Rydberg blockade on a 15-site patch of the kagome lattice, at detuning Δ = 6

15 atoms sit on a triangular grid of spacing 1 (dots are empty):
 .   1   2   3   .
   4   .   5   .
 6   7   8   9  10
   .  11   .  12
 .  13  14  15   .
A radius of 1.3 blockades 22 pairs: 1–2, 1–4, 2–3, 2–5, 3–5, 4–6, 4–7, 5–8, 5–9, 6–7, 7–8, 7–11, 8–9, 8–11, 9–10, 9–12, 10–12, 11–13, 11–14, 12–15, 13–14, 14–15. No such pair may be doubly excited. In units of half the Rabi frequency, H = −Σ σˣᵢ − Δk on the allowed configurations, where k counts excited atoms and Δ = 6. Bound the lowest energy E₀.

Bounds, including those on Hψ/ψ, ⟨k⟩ and the cliques' levels, are rounded outwards (lower ones down, upper ones up). Widths come from the printed bounds.

Keeping the blockade only inside the cliques {1}, {2,3,5}, {4,6,7}, {8}, {9,10,12}, {11,13,14}, {15} enlarges the space, which can only lower the energy. Each clique is then a superatom whose drive grows as √size, with lowest level −(6 + √(36 + 4×3))/2 > −6.465 and −(6 + √(36 + 4×1))/2 > −6.163, so E₀ ≥ −4×6.465 − 3×6.163 = −44.349.

Off-diagonal elements are ≤ 0, so E₀ ≥ min Hψ/ψ for any ψ > 0 (Barta). The N(k) configurations with k excitations leave at most F(k) atoms free to be excited. Take ψ = 2.9ᵏ. Then Hψ/ψ (last column) is lowest for an excited set that leaves the most free:
k | N | such a set | its free atoms | F | −k/2.9 − 6k − 2.9F ≥
0 | 1 | {} | {1…15} | 15 | −43.5
1 | 15 | {1} | {3,5…15} | 12 | −41.15
2 | 83 | {1,3} | {6…15} | 10 | −41.69
3 | 211 | {1,3,6} | {8…15} | 8 | −42.24
4 | 248 | {1,3,6,8} | {10,12,13,14,15} | 5 | −39.88
5 | 120 | {1,3,6,8,10} | {13,14,15} | 3 | −40.43
6 | 21 | {1,3,6,8,10,13} | {15} | 1 | −40.97
7 | 1 | {1,3,6,8,10,13,15} | {} | 0 | −44.42
So this ψ gives E₀ ≥ −44.42. From above, ψ = 17ᵏ weights the rows by N×289ᵏ, mostly k = 6 (6.8%) and k = 7 (93.1%). The unrounded weights give ⟨k⟩ ≥ 6.9296, so E₀ ≤ −(6 + 2/17)⟨k⟩ ≤ −42.39.

Now let ψ be any function of k. Barta gives E₀ ≥ −43.23 if every ratio r(k) = ψ(k+1)/ψ(k) has F(k)r(k) ≤ 43.23 − 6k − k/r(k−1). Rounding each down:
  r(0) = 43.23/15 → 2.882
  r(1) = (43.23 − 6 − 1/2.882)/12 → 3.073
  r(2) = (43.23 − 12 − 2/3.073)/10 → 3.057
  r(3) = (43.23 − 18 − 3/3.057)/8 → 3.031
  r(4) = (43.23 − 24 − 4/3.031)/5 → 3.582
  r(5) = (43.23 − 30 − 5/3.582)/3 → 3.944
  r(6) = (43.23 − 36 − 6/3.944)/1 → 5.708
and finally 43.23 − 42 − 7/5.708 ≈ 0.0037 ≥ 0. This is a tridiagonal eigenproblem with squared off-diagonals (k+1)F(k) = 15, 24, 30, 32, 25, 18, 7. Rayleigh's upper bound replaces F(k) by its mean (k+1)N(k+1)/N(k), giving 15, 2²×83/15 ≈ 22.1, 3²×211/83 ≈ 22.9, 4²×248/211 ≈ 18.8, 5²×120/248 ≈ 12.1, 6²×21/120 ≈ 6.30, 7²×1/21 ≈ 2.33.

Or each excited atom brings its own factor:
atoms | neighbours | factor | true occupation ≈
1, 15 | 1: {2,4} | 5.83 | 0.97
3, 6, 10, 13 | 3: {2,5} | 5.82 | 0.97
2, 4, 12, 14 | 2: {1,3,5} | 0.31 | <0.0001
5, 7, 9, 11 | 5: {2,3,8,9} | 0.31 | <0.0001
8 | 8: {5,7,9,11} | 5.82 | 0.97
Of the 700 configurations, none is worse than the first of these three:
  none excited, all free: −2×5.83 − 8×0.31 − 5×5.82 ≥ −43.240
  {1,3,6,8,10,13,15} excited, none free: −42 − 2/5.83 − 5/5.82 ≥ −43.203
  {1,3,6,8,12,14} excited, none free: −36 − 1/5.83 − 3/5.82 − 2/0.31 ≥ −43.139
So E₀ ≥ −43.240, against −44.42 with one factor.

Barta's and Rayleigh's bounds, each optimized separately, with parameters counted after symmetry and widths relative to the 1.13679 that driving provably gains below −42:
  ψ(k), from the two tridiagonal eigenvalues (7 parameters): [−43.2269, −42.3981], 73%
  a factor per excited atom (5 parameters): [−43.2026, −43.1367], 5.8%
  × a function of k (11 parameters): [−43.1403, −43.1367], 0.32%
  × a factor per free atom (15 parameters, 0.1 s): [−43.136853, −43.136790], 0.0055%
  × pair factors at distance 2 in the blockade graph (20 parameters, 0.1 s): [−43.136841, −43.136790], 0.0045%
  eigenvector (all 700 configurations): [−43.136791, −43.136790]

Eigenvectors also give E₀ ≥ −41.4337 at Δ = 5.75 and −44.8435 at 6.25. By concavity in Δ, the ground state's ⟨k⟩ lies between 4(43.13679 − 41.4337) = 6.81236 and 4(44.8435 − 43.13679) = 6.82684. So a measurement finds the one maximum independent set with probability ≥ ⟨k⟩ − 6 ≥ 0.81236 (numerically 0.83).